Ground-state bootstrap of a Kerr oscillator with one- and two-photon driving

A bosonic mode a has, with no cut-off on the number of quanta,
  H = a†²a² − 0.5(a† + a) + (a†² + a²).
Bound its lowest eigenvalue E₀ on both sides.

Bounds, including derived ones, are rounded outwards (lower ones down, upper ones up). Widths and growth factors come from the printed numbers, and keep two significant digits.

Means are taken in a ground state, averaged over complex conjugation, so they are real. The equation of motion is
  [a, H] = 2a†a² + 2a† − 0.5
For y(m, n) = ⟨a†ᵐaⁿ⟩, stationarity is the recursion
  2(m − n) y(m + 1, n + 1) − 2n y(m + 1, n − 1) + (m − n)(m + n − 1) y(m, n) + 2m y(m − 1, n + 1) + 0.5n y(m, n − 1) − 0.5m y(m − 1, n) − n(n − 1) y(m, n − 2) + m(m − 1) y(m − 2, n) = 0
Some of its first cases, as ⟨[O, H]⟩ = 0, are
  O = a: 2⟨a†a²⟩ + 2⟨a⟩ − 0.5 = 0
  O = a²: 4⟨a†a³⟩ + 2⟨a²⟩ + 4⟨a†a⟩ − ⟨a⟩ + 2 = 0
  O = a†a²: 2⟨a†²a³⟩ − 2⟨a³⟩ + 6⟨a†a²⟩ + 0.5⟨a²⟩ − ⟨a†a⟩ + 2⟨a⟩ = 0
  O = a³: 6⟨a†a⁴⟩ + 6⟨a³⟩ + 6⟨a†a²⟩ − 1.5⟨a²⟩ + 6⟨a⟩ = 0
No operator lowers the ground energy, so ⟨O†[H, O]⟩ ≥ 0:
  O = a: −2⟨a†²a²⟩ − 2⟨a²⟩ + 0.5⟨a⟩ ≥ 0
  O = a†: 2⟨a†²a²⟩ + 2⟨a²⟩ + 4⟨a†a⟩ − 0.5⟨a⟩ ≥ 0
  O = a†a: −4⟨a²⟩ + 0.5⟨a⟩ ≥ 0
  O = a²: −4⟨a†³a³⟩ − 4⟨a†a³⟩ − 2⟨a†²a²⟩ + ⟨a†a²⟩ − 2⟨a²⟩ ≥ 0
  O = a†²: 4⟨a†³a³⟩ + 4⟨a†a³⟩ + 26⟨a†²a²⟩ − ⟨a†a²⟩ + 10⟨a²⟩ + 32⟨a†a⟩ − 2⟨a⟩ + 4 ≥ 0

For a short certificate, H equals −1.31 + v†Gv, where the positive pivots of G's Gaussian elimination show that it is a sum of squares:
  v = (a², a†a, a, a†, 1), G = [0.90116, 0, −0.201, 0, 0.9041; 0, 0.09884, 0.12706, 0.07394, −0.1824; −0.201, 0.12706, 0.20982, 0.0959, −0.4369; 0, 0.07394, 0.0959, 0.05614, −0.13704; 0.9041, −0.1824, −0.4369, −0.13704, 1.25386], pivots ≈ 0.90, 0.099, 0.0017, 3.9×10⁻⁴, 0.0098
So E₀ ≥ −1.31.

By themselves, squares O†O with O above degree 2 add nothing, since their leading terms can't cancel. They count in the rows that impose both ⟨O†O⟩ ≥ 0 and ⟨O†[H, O]⟩ ≥ 0. The table has the least and greatest ⟨H⟩ that the constraints allow, for all O up to a degree, from exactly checked semidefinite duals. The width between them is relative to 0.150, the best upper bound's gain over the best coherent state, whose energy is about −1.062.

constraints | free moments | lower | upper | width | seconds
squares only | 8 | −1.240 | none | — | 0.01
both, degree 2 | 7 | −1.240 | −0.797 | 3.0 | 0.02
both, degree 3 | 10 | −1.2135 | −1.097 | 0.78 | 0.04
both, degree 4 | 13 | −1.212131864 | −1.2102 | 0.013 | 0.07
both, degree 5 | 16 | −1.212131864 | −1.212131863 | 6.7×10⁻⁹ | 0.1

A trial state with 70 oscillator states gives E₀ ≤ −1.212131863. With constraints left out at degree 4, each bound's distance from the opposite end of the best interval, [−1.212131864, −1.212131863], grows by the factor in brackets:

restriction | lower | upper
O above degree 2 only annihilates | −1.225 (×1.3×10⁷) | −1.096 (×60)
O above degree 2 has at most one creation operator | −1.2121373 (×5400) | −1.137 (×39)
⟨O†[H, O]⟩ ≥ 0 only to degree 3, stationarity kept | −1.21213207 (×210) | −1.174 (×20)
⟨O†O⟩ only to degree 3 | −1.21231 (×1.8×10⁵) | −1.116 (×50)

With ⟨H⟩ at most the trial state's energy, the constraints bound other means, beside uncertified values.

mean of | certified at degree 4 | an optimum with squares only
a†a | [0.97925, 0.97926] | 0.98
a†²a² | [0.80950, 0.80951] | 0.88
a† + a | [0.57602, 0.57603] | 0.61
a†² + a² | [−1.73363, −1.73362] | −1.81

The best coherent state, rounded to a = 0.1 + i, gives E₀ ≤ −1.059. On the Fock states |0⟩, |1⟩, |2⟩, |3⟩, |5⟩,
  H = [0, −0.5, √2, 0, 0; −0.5, 0, −0.5√2, √6, 0; √2, −0.5√2, 2, −0.5√3, 0; 0, √6, −0.5√3, 6, 2√5; 0, 0, 0, 2√5, 20],
and the vector (0.6, 1, −0.16, −0.41, 0.09) gives E₀ ≤ −1.200. The ratio ⟨a†²a²⟩/⟨a†a⟩² is in [0.8441, 0.8442], so the number distribution is narrower than Poisson's. The variance of a + a† is in [0.8930, 0.8932], below the vacuum's 1.